Delsarte–Yudin bounds for 17 particles on the sphere S² with the flat-topped repulsion exp(−(r/1.5)³)

N = 17 classical particles lie on the unit sphere in ℝ³, and r is the chord between two. The energy E sums exp(−(r/1.5)³) over all 136 pairs, and E₀ is its minimum. Particles may coincide.

Bounds, including those on the energy's second difference in N, are rounded outwards (lower ones down, upper ones up). Gaps and the slack on the trial come from the printed bounds.

Write exp(−(r/1.5)³) as f(t), with t = x·y = 1 − r²/2. The zonal polynomials of S² are P₁ = t, P₂ = (3t² − 1)/2, P₃ = (5t³ − 3t)/2, P₄ = (35t⁴ − 30t² + 3)/8, P₅ = (63t⁵ − 70t³ + 15t)/8, … By the addition theorem, each structure factor S_k = 1 + (2/17) Σ_pairs P_k(t) is a sum of squares. For h = Σ c_k P_k,
E = 144.5 c₀ − 8.5 h(1) + Σ_pairs (f − h) + 8.5 Σ_(k≥1) c_k S_k,
so E₀ ≥ 144.5 c₀ − 8.5 h(1) if h ≤ f and c₁, c₂, … ≥ 0. Numerically f = 0.484 + 0.498 P₁ + 0.0874 P₂ − 0.0371 P₃ − 0.0220 P₄ − 0.00592 P₅ − 0.00167 P₆ + … The negative P₃ term rules out h = f.

Linear programs find h, and interval arithmetic proves h ≤ f. The dual optimum (uncertified) gives a particle w partners at each contact point t, and its first negative S_k shows the least degree worth trying next.
degree | t (w) with w ≥ 0.01 | f(t) | lower bound | next S_k ≤ −0.002 (k ≤ 30) | seconds
1 | −0.063 (16) | 0.399 | 54.31 | S₂ = −6.9 | 0.06
2 | −0.333 (12.8), 1 (3.3) | 0.275, 1 | 57.449 | – | 0.06

The best of 300 descents puts the particles on 4 sites, to within r = 0.02: 1 site holding 5 and 3 sites holding 4. Pairs of sites lie at t = −0.378 (×3), −0.286 (×3). Its S_k start 0.013, 0.14, 9.4, 4.3, 0.24, 6.7. Its verified energy gives 57.449 ≤ E₀ ≤ 57.614. Random positions average 65.832, so the correlation energy (the amount that the upper bound saves) is 8.218. Relative to the correlation energy, the gap is 40% at degree 1 and 2.0% at 2.

A short certificate is exactly
h = 0.45639 + 0.4715 P₁ + 0.0721 P₂,
with h ≤ f proved on 18 subintervals. It has h(1) = 0.99999 against f(1) = 1, so E₀ ≥ 57.448. Its slack on the trial is 0.166. From unrounded values, the S_k supply 84.8% of that, including S₁ (31.3%) and S₂ (53.5%). The table shares out the rest, assigning the trial's pairs to the nearest local minimum of f − h.
t | P₁, P₂ | f | h | pairs | share of slack
−0.334 | −0.334, −0.333 | 0.27493 | 0.27492 | 108 | 15.0%
1 | 1, 1 | 1.00000 | 0.99999 | 28 | 0.2%

The same h gives E₀ ≥ 0.228195N² − 0.499995N for every N.
N | lower | trial's sites × occupancy | upper
15 | 43.843 | 3×4 + 1×3 | 43.990
16 | 50.418000 | 4×4 | 50.418962
17 | 57.448 | 1×5 + 3×4 | 57.614
18 | 64.935 | 2×5 + 2×4 | 65.144
19 | 72.878 | 3×5 + 1×4 | 73.027
With the best bounds for 17, this puts E₀(18) − 2E₀(17) + E₀(16) between 0.12 and 0.67.

Must particles come close? If all pairs have r ≥ r₀, h ≤ f is only needed there, and degree 30 gives E ≥ 57.482 for r₀ = 0.05, E ≥ 57.575 for r₀ = 0.1 and E ≥ 58.013 for r₀ = 0.2. The last exceeds the upper bound, so every ground state has a pair with r < 0.2.